Blume–Emery–Griffiths model on the rectangular lattice, with J₁, J₂, J₄, K₁, h and D

The infinite rectangular lattice consists of the integer points (x, y), with metric R² = x² + 2y². Each site has a spin S = 0 or ±1, and H = Σ J SᵢSⱼ + Σ K Sᵢ²Sⱼ² + Σ D Sᵢ² − Σ h Sᵢ, counting each pair once, with couplings labelled by symmetry class.

class | R² | example | pairs per site
1 | 1 | (0,0) to (1,0) | 1
2 | 2 | (0,0) to (0,1) | 1
4 | 4 | (0,0) to (2,0) | 1

Bound the ground-state energy per site, E₀, for (J₁, J₂, J₄, K₁, h, D) = (−6, 1, 4, 3, 7, 5), (4, −1, 1, −3, 8, 3), (12, 4, 7, 7, 1, −3), (−10, 2, 10, −3, 3, −2), (−12, −5, 10, −2, 5, 1), (12, −3, 6, 8, 2, 1) and (−8, 2, 4, 1, 2, 4).

With spatial averages M = ⟨S⟩, Q = ⟨S²⟩, C = ⟨SᵢSⱼ⟩ and X = ⟨Sᵢ²Sⱼ²⟩, the energy per site is E = J₁C₁ + J₂C₂ + J₄C₄ + K₁X₁ − hM + DQ. An inequality that holds in every state of a small cluster can be averaged over all the cluster's symmetry images. That makes it a linear constraint on these moments in any configuration, periodic or not. Below, a, b, c, … are the values on a cluster's sites, in order, and brackets give the classes of their pairs. Each step adds a constraint that the last optimum violates, and minimizes E again. The steps were picked from a wider search, with the final certificate known.

For (−6, 1, 4, 3, 7, 5), E = −7M + 5Q − 6C₁ + C₂ + 4C₄ + 3X₁. Term by term, E ≥ −18 at the moments (M, Q, C₁, C₂, C₄, X₁) = (1, 0, 1, −1, −1, 0).
On the site a (0,0), the integer N = a has ⟨N⟩ = M and ⟨N²⟩ = Q, so N(N−1) ≥ 0 gives L₁ = −M + Q ≥ 0. It was −1 at the last optimum; now linear programming gives E ≥ −13 at (1, 1, 1, −1, −1, 0).
On (0,0), (2,0) [in class 4], (a+b)(a+b−1) ≥ 0 gives L₂ = −M + Q + C₄ ≥ 0. It was −1; now E ≥ −9 at (1, 1, 1, −1, 0, 0).
On (0,0), (0,1) [in class 2], (a+b−1)(a+b−2) ≥ 0 gives L₃ = 1 − 3M + Q + C₂ ≥ 0. It was −2; now E ≥ −7 at (1, 1, 1, 1, 0, 0).
On the sites of L₂, (a+b−1)(a+b−2) ≥ 0 gives L₄ = 1 − 3M + Q + C₄ ≥ 0. It was −1, but (1/2, 1/2, 1, 0, 0, 0) still reaches −7.
On (0,0), (1,0) [in class 1], (a−b)(a−b−1) ≥ 0 gives L₅ = Q − C₁ ≥ 0. It was −1/2, but (1/2, 1, 1, −1/2, −1/2, 0) still reaches −7.
On the sites of L₅, −ab + a²b² ≥ 0 in all 3² states, so L₆ = −C₁ + X₁ ≥ 0. It was −1; now E ≥ −4 at (1/2, 1, 1, −1/2, −1/2, 1).
On the sites of L₂, −a − b + ab ≥ −1 in all 3² states, so L₇ = 1 − 2M + C₄ ≥ 0. It was −1/2; now E ≥ −13/4 at (1/4, 3/4, 3/4, −1, −1/2, 3/4).
On the sites of L₃, −a − b + ab ≥ −1 in all 3² states, so L₈ = 1 − 2M + C₂ ≥ 0. It was −1/2; now E ≥ −3 at (0, 1, 1, −1, −1, 1).
On the straight row a (0,0), b (1,0), c (2,0) [ab, bc in class 1; ac in 4], (a−b+c)(a−b+c−1) ≥ 0 gives L₉ = −M + 3Q − 4C₁ + 2C₄ ≥ 0. It was −3; now E ≥ −7/4 at (1/2, 1/2, 1/4, 0, 0, 1/4).
The certificate is E + 7/4 = L₁ + (7/4)L₂ + 3L₆ + (3/4)L₇ + L₈ + (3/4)L₉, in which no term is negative. From above, a search of periodic cells suggests S = +1 where x + 2y ≡ 0, 1 mod 4; otherwise S = 0 (4-site cell). Per cell SᵢSⱼ sums to 1 over 4, 0 over 4 and 0 over 4 pairs, which matches the optimum, so E₀ = −7/4.
Relative to the ordering energy (a uniformly random configuration’s energy minus this one’s), 14/3 + 7/4 = 77/12, the gap went 253%, 175%, 113%, 82%, 82%, 82%, 35%, 23%, 19%, 0, and dropping one constraint reopens it to 9.1% (L₂), 19% (L₆) or 19% (L₉). Dropping just L₁, L₇ or L₈ costs nothing. For general couplings the multipliers are (h + D − 2J₂ − 2J₄)/2 on L₁, (3J₁ + 4J₂ + 4J₄ + 3K₁ − 2h + 2D)/4 on L₂, K₁ on L₆, (2h − J₁ − 4J₂ − K₁ − 2D)/4 on L₇, J₂ on L₈ and (−J₁ − K₁)/4 on L₉. Varying h alone, the proof holds for 11/2 ≤ h ≤ 21/2. Above 21/2 the structure is beaten by S = +1 everywhere, with moments (1, 1, 1, 1, 1, 1).

For (4, −1, 1, −3, 8, 3), E = −8M + 3Q + 4C₁ − C₂ + C₄ − 3X₁. With L₁ to L₉, E ≥ −12 at (1, 1, −1, 1, 1, 1).
On the sites of L₅, (a+b−1)(a+b−2) ≥ 0 gives L₁₀ = 1 − 3M + Q + C₁ ≥ 0. It was −2; now E ≥ −33/4 at (1/4, 3/4, −1, 1, −1/2, 1).
On the sites of L₅, (a+b)(a+b−1) ≥ 0 gives L₁₁ = −M + Q + C₁ ≥ 0. It was −1/2; now E ≥ −7 at (1/2, 1, −1/2, 1, 0, 1).
On the sites of L₅, −a − b + a² + b² + ab − a²b² ≥ 0 in all 3² states, so L₁₂ = −2M + 2Q + C₁ − X₁ ≥ 0. It was −1/2; now E ≥ −6 at (0, 1, −1, 1, −1, 1).
On the sites of L₉, (a+b+c)(a+b+c−1) ≥ 0 gives L₁₃ = −3M + 3Q + 4C₁ + 2C₄ ≥ 0. It was −3; now E ≥ −70/13 at (7/13, 1, −5/13, 1, 1/13, 7/13).
On the sites of L₅, −a² − b² + a²b² ≥ −1 in all 3² states, so L₁₄ = 1 − 2Q + X₁ ≥ 0. It was −6/13; now E ≥ −16/3 at (1/3, 1, −1/3, 1, −1/3, 1).
The certificate is E + 16/3 = (5/9)L₇ + (28/9)L₁₂ + (2/9)L₁₃ + (1/9)L₁₄ + (11/3)(1 − Q) + (1 − C₂). Take S = −1 where x ≡ 0 mod 3; otherwise S = +1 (3-site cell). Per cell SᵢSⱼ sums to −1 over 3, 3 over 3 and −1 over 3 pairs, which matches the optimum, so E₀ = −16/3.
Relative to the ordering energy, 2/3 + 16/3 = 6, the gap went 111%, 49%, 28%, 11%, 0.85%, 0, and dropping one constraint reopens it to 4.0% (L₇), 24% (L₁₂), 11% (L₁₃) or 0.85% (L₁₄). The simpler choice of S = +1 everywhere has moments (1, 1, 1, 1, 1, 1), so the certificate's nonzero term is L₁₃ = 6, and it lies (2/9)·6 = 4/3 above the lower bound.

For (12, 4, 7, 7, 1, −3), E = −M − 3Q + 12C₁ + 4C₂ + 7C₄ + 7X₁. With L₁ to L₁₄, E ≥ −19 at (−1, 1/2, −5/8, −1, −1, 0).
On the sites of L₅, ab + a²b² ≥ 0 in all 3² states, so L₁₅ = C₁ + X₁ ≥ 0. It was −5/8; now E ≥ −18 at (−1, 1, −1, −1, −1, 1).
On the sites of L₉, (a+b+c)(a+b+c+1) ≥ 0 gives L₁₆ = 3M + 3Q + 4C₁ + 2C₄ ≥ 0. It was −6; now E ≥ −73/7 at (0, 4/7, −1/7, −1, −4/7, 1/7).
On the sites of L₃, (a+b)(a+b−1) ≥ 0 gives L₁₇ = −M + Q + C₂ ≥ 0. It was −3/7; now E ≥ −10 at (0, 1, −1/4, −1, −1, 1).
On the sites of L₉, (2a+b+2c)(2a+b+2c−1) ≥ 0 gives L₁₈ = −5M + 9Q + 8C₁ + 8C₄ ≥ 0. It was −1; now E ≥ −39/4 at (0, 1, −3/8, −1, −3/4, 1).
On the sites of L₉, a² + 2b² + c² + 2ab + 2ac + 2bc − a²b² − b²c² ≥ 0 in all 3³ states, so L₁₉ = 2Q + 2C₁ + C₄ − X₁ ≥ 0. It was −1/2; now E ≥ −53/6 at (0, 2/3, −1/4, −2/3, −1/2, 1/3).
On the sites of L₉, a² + c² + ab + 2ac + bc ≥ 0 in all 3³ states, so L₂₀ = Q + C₁ + C₄ ≥ 0. It was −1/12; now E ≥ −26/3 at (0, 2/3, −1/3, −2/3, −1/3, 1/3).
The certificate is E + 26/3 = (26/3)L₁₄ + (2/3)L₁₅ + L₁₆ + 4L₁₇ + (7/3)L₁₉ + (8/3)L₂₀. Take S = −1 where 2x + 3y ≡ 0, 1 mod 6; S = +1 for 3, 4; otherwise S = 0 (6-site cell). Per cell SᵢSⱼ sums to −2 over 6, −4 over 6 and −2 over 6 pairs, which matches the optimum, so E₀ = −26/3.
Relative to the ordering energy, 10/9 + 26/3 = 88/9, the gap went 106%, 95%, 18%, 14%, 11%, 1.7%, 0, and dropping one constraint reopens it to 55% (L₁₄), 10% (L₁₆), 14% (L₁₇), 8.5% (L₁₉) or 1.7% (L₂₀). Dropping just L₁₅ costs nothing. As C₄ = −1/3 + (1/3)L₁₄ − (2/3)L₁₅ − (1/3)L₁₉ + (4/3)L₂₀, any configuration within ε of E₀ has −1/3 − ε ≤ C₄ ≤ −1/3 + (1/2)ε.

For (−10, 2, 10, −3, 3, −2), E = −3M − 2Q − 10C₁ + 2C₂ + 10C₄ − 3X₁. With L₁ to L₂₀, E ≥ −39/2 at (0, 1, 1/4, −1, −1, 1).
On the sites of L₉, (2a−b+2c)(2a−b+2c−1) ≥ 0 gives L₂₁ = −3M + 9Q − 8C₁ + 8C₄ ≥ 0. It was −1; now E ≥ −19 at (−1, 1, 1/2, −1, −1, 1).
On the sites of L₃, a + b + ab ≥ −1 in all 3² states, so L₂₂ = 1 + 2M + C₂ ≥ 0. It was −2; now E ≥ −73/4 at (0, 1, 3/8, −1, −3/4, 1).
On the sites of L₉, a² + c² − ab + 2ac − bc ≥ 0 in all 3³ states, so L₂₃ = Q − C₁ + C₄ ≥ 0. It was −1/8; now E ≥ −17 at (0, 1, 1/2, −1, −1/2, 1).
The certificate is E + 17 = (3/2)L₈ + 10L₂₃ + 12(1 − Q) + (1/2)(1 + C₂) + 3(1 − X₁). Take S = −1 where x + 2y ≡ 0, 1 mod 4; otherwise S = +1 (4-site cell). Per cell SᵢSⱼ sums to 0 over 4, −4 over 4 and −4 over 4 pairs, and the moments are (0, 1, 0, −1, −1, 1), so E₀ = −17.
Relative to the ordering energy, −8/3 + 17 = 43/3, the gap went 17%, 14%, 8.7%, 0, and dropping one constraint reopens it to 1.4% (L₈) or 8.7% (L₂₃). The simpler choice of S = −1 where y ≡ 0 mod 2; otherwise S = +1 (2-site cell) has moments (0, 1, 1, −1, 1, 1), so the certificate's nonzero term is L₂₃ = 1, and it lies 10·1 = 10 above the lower bound.

For (−12, −5, 10, −2, 5, 1), E = −5M + Q − 12C₁ − 5C₂ + 10C₄ − 2X₁. With L₁ to L₂₃, E ≥ −89/5 at (1/5, 1, 2/5, 1, −3/5, 1).
On the sites of L₉, a² + 2b² + c² − 2ab + 2ac − 2bc − a²b² − b²c² ≥ 0 in all 3³ states, so L₂₄ = 2Q − 2C₁ + C₄ − X₁ ≥ 0. It was −2/5; now E ≥ −16 at (0, 1, 0, 1, −1, 1).
The certificate is E + 16 = (5/2)L₇ + (5/2)L₁₄ + 3L₂₃ + (9/2)L₂₄ + 6(1 − Q) + 5(1 − C₂). Take S = −1 where x ≡ 0, 1 mod 4; otherwise S = +1 (4-site cell). Per cell SᵢSⱼ sums to 0 over 4, 4 over 4 and −4 over 4 pairs, which matches the optimum, so E₀ = −16.
Relative to the ordering energy, −2/9 + 16 = 142/9, the gap went 11%, 0, and dropping one constraint reopens it to 3.2% (L₇), 6.3% (L₁₄) or 11% (L₂₄). Dropping just L₂₃ costs nothing. For general couplings the multipliers are h/2 on L₇, (2K₁ + h − 2J₁ − 2J₄)/2 on L₁₄, J₁ + 2J₄ − h on L₂₃, (h − 2J₁ − 2J₄)/2 on L₂₄, J₁ + 2J₄ − 2K₁ − h − D on (1 − Q) and −J₂ on (1 − C₂). Varying D alone, the proof holds for D ≤ 7.

For (12, −3, 6, 8, 2, 1), E = −2M + Q + 12C₁ − 3C₂ + 6C₄ + 8X₁. With L₁ to L₂₄, E ≥ −52/9 at (1/9, 5/9, −1/9, 1, −4/9, 1/9).
On the sites of L₃, (a−b)(a−b−1) ≥ 0 gives L₂₅ = Q − C₂ ≥ 0. It was −4/9; now E ≥ −14/3 at (0, 2/3, −1/3, 2/3, −1/3, 1/3).
The certificate is E + 14/3 = L₁₃ + (14/3)L₁₄ + (10/3)L₁₅ + (1/3)L₁₆ + (10/3)L₂₀ + 3L₂₅. Take S = −1 where x ≡ 0 mod 3; S = +1 for 1; otherwise S = 0 (3-site cell). Per cell SᵢSⱼ sums to −1 over 3, 2 over 3 and −1 over 3 pairs, which matches the optimum, so E₀ = −14/3.
Relative to the ordering energy, 38/9 + 14/3 = 80/9, the gap went 13%, 0, and dropping one constraint reopens it to 3.0% (L₁₃), 38% (L₁₄), 9.4% (L₁₅), 2.9% (L₂₀) or 13% (L₂₅). Dropping just L₁₆ costs nothing. For general couplings the multipliers are (2J₁ − J₂ − J₄ − 2K₁ + h − D)/6 on L₁₃, (J₁ − 2J₂ + J₄ − K₁ − 2D)/3 on L₁₄, (2J₂ + 4K₁ + 2D − J₁ − J₄)/3 on L₁₅, (2J₁ − J₂ − J₄ − 2K₁ − h − D)/6 on L₁₆, (2J₂ + 5J₄ + 4K₁ + 2D − 4J₁)/3 on L₂₀ and −J₂ on L₂₅. Varying K₁ alone, the proof holds for 11/2 ≤ K₁ ≤ 9.

For (−8, 2, 4, 1, 2, 4), E = −2M + 4Q − 8C₁ + 2C₂ + 4C₄ + X₁. With L₁ to L₂₅, E ≥ −7/3 at (0, 2/3, 1/3, −2/3, −1/3, 1/3).
The certificate is E + 7/3 = (4/3)L₆ + (7/3)L₁₄ + 2L₁₇ + (4/3)L₂₃ + (8/3)L₂₄. Take S = −1 where x + 3y ≡ 0, 1 mod 6; S = +1 for 3, 4; otherwise S = 0 (6-site cell). Per cell SᵢSⱼ sums to 2 over 6, −4 over 6 and −2 over 6 pairs, which matches the optimum, so E₀ = −7/3.
Relative to the ordering energy, 28/9 + 7/3 = 49/9, dropping one constraint reopens the gap to 3.1% (L₆), 21% (L₁₄), 12% (L₁₇), 3.1% (L₂₃) or 12% (L₂₄). The simpler choice of S = −1 where y ≡ 0 mod 2; otherwise S = +1 (2-site cell) has moments (0, 1, 1, −1, 1, 1), so the certificate's nonzero term is L₂₃ = 1, and it lies (4/3)·1 = 4/3 above the lower bound.

The searches whose results were kept took 0.4 s.